Three lower bounds compared for a well between two plateaus

A particle on the line has H = −d²/dx² + V with V = −9 tanh³x + 20 tanh²x (ħ²/2m = 1). E₀ is its lowest energy. Bound E₀ by a solvable potential, by a factorization and by Temple's inequality.

Bounds are rounded outwards (lower ones down, upper ones up), and energy variances are rounded up. Gaps, percentages and ratios of misses come from the rounded numbers as printed.

Put t = tanh x ∈ (−1, 1), so that t′ = 1 − t² and V = 20t² − 9t³, which tends to 29 on the left and 11 on the right.

The Rosen–Morse potential V₀ = 12t² − 3t/2 has levels eₙ = 12 − (3 − n)² − (9/16)/(3 − n)² while 3 − n > √3/2, and a continuum from 21/2. Since
  V − V₀ + 1/8 = −9t³ + 8t² + 3t/2 + 1/8 = (t + 1/12)²(19/2 − 9t) + (17/288 − t/48) ≥ 0
min–max gives E₀ ≥ 47/16 − 1/8 = 45/16.

For real W(x), integrating ‖ψ′ + Wψ‖² by parts gives H = A†A + U, with A = d/dx + W and U = V + W′ − W². As A†A ≥ 0, E₀ ≥ inf U, and a number lies under U if the difference can be written with no negative term. With W = kt² + bt + a, U = −k²t⁴ − (2bk + 2k + 9)t³ + (−2ak − b² − b + 20)t² + (2k − 2ab)t + b − a², and inf U is largest near a = −0.232, b = 3.85 and k = −0.936. For W = −23t²/25 + 96t/25 − 6/25,
  W′ = 46t³/25 − 96t²/25 − 46t/25 + 96/25 and W² = 529t⁴/625 − 4416t³/625 + 9492t²/625 − 1152t/625 + 36/625
  U = −529t⁴/625 − 59t³/625 + 608t²/625 + 2t/625 + 2364/625
  U − 189/50 = (2/1875)(t + 3/2)² + t²(1 − t)(529t/625 + 588/625) + 58t²/1875 ≥ 0
so E₀ ≥ 189/50 = 3.78.

Let E₁ be the bottom of the rest of the spectrum. The Rosen–Morse potential V₀ = 154t²/9 − 44t/9 has levels eₙ = 154/9 − (11/3 − n)² − (484/81)/(11/3 − n)² while 11/3 − n > √22/3, and a continuum from 110/9. Since
  V − V₀ + 11/9 = −9t³ + 26t²/9 + 44t/9 + 11/9 = (1 − t)[9(t + 55/162)² + 539/2916] ≥ 0
min–max gives E₁ ≥ 1319/144 − 11/9 = 127/16 > 23/3. If E₁ ≥ ρ, then (H − E₀)(H − ρ) ≥ 0, so a state of mean energy η < ρ and variance σ² gives Temple's bounds η − σ²/(ρ − η) ≤ E₀ ≤ η.

For ψ = (1 − 2t/3)φ with φ = e^x·(sech x)^(7/2), (H − 4)ψ = (6t⁴ − 35t³/6 − 7t²/4 + 2t − 1/6)φ. Averaging over the normalized φ², (n + 7)⟨tⁿ⁺¹⟩ = n⟨tⁿ⁻¹⟩ + 2⟨tⁿ⟩, so ⟨t⟩ = 2/7, ⟨t²⟩ = 11/56, ⟨t³⟩ = 3/28, ⟨t⁴⟩ = 9/112, ⟨t⁵⟩ = 3/56, ⟨t⁶⟩ = 19/448, ⟨t⁷⟩ = 1/32 and ⟨t⁸⟩ = 23/896. Then
  ‖ψ‖² = ⟨4t²/9 − 4t/3 + 1⟩ = 11/126 − 8/21 + 1 = 89/126
  (ψ, (H − 4)ψ) = ⟨−4t⁵ + 89t⁴/9 − 14t³/3 − 37t²/12 + 19t/9 − 1/6⟩ = −3/14 + 89/112 − 1/2 − 407/672 + 38/63 − 1/6 = −179/2016
  ‖(H − 4)ψ‖² = ⟨36t⁸ − 70t⁷ + 469t⁶/36 + 533t⁵/12 − 1069t⁴/48 − 91t³/18 + 55t²/12 − 2t/3 + 1/36⟩ = 207/224 − 35/16 + 1273/2304 + 533/224 − 3207/1792 − 13/24 + 605/672 − 4/21 + 1/36 = 151/2016
so η = 4 + (−179/2016)/(89/126) = 5517/1424 and σ² = (151/2016)/(89/126) − (179/1424)² < 0.0903. Thus E₀ ≥ 5517/1424 − 0.0903/(23/3 − 5517/1424) > 3.8504.

So 3.8504 ≤ E₀ ≤ 3.8743, a gap of 0.62% of the zero-point energy. Numerically (uncertified) E₀ ≈ 3.86912. On the same scale the lower bounds 2.8125, 3.7800 and 3.8504 miss it by 27%, 2.3% and 0.48%, and the upper by 0.13%. Here Temple's inequality comes 0.08912/0.01872 ≈ 4.8 times closer than the factorization.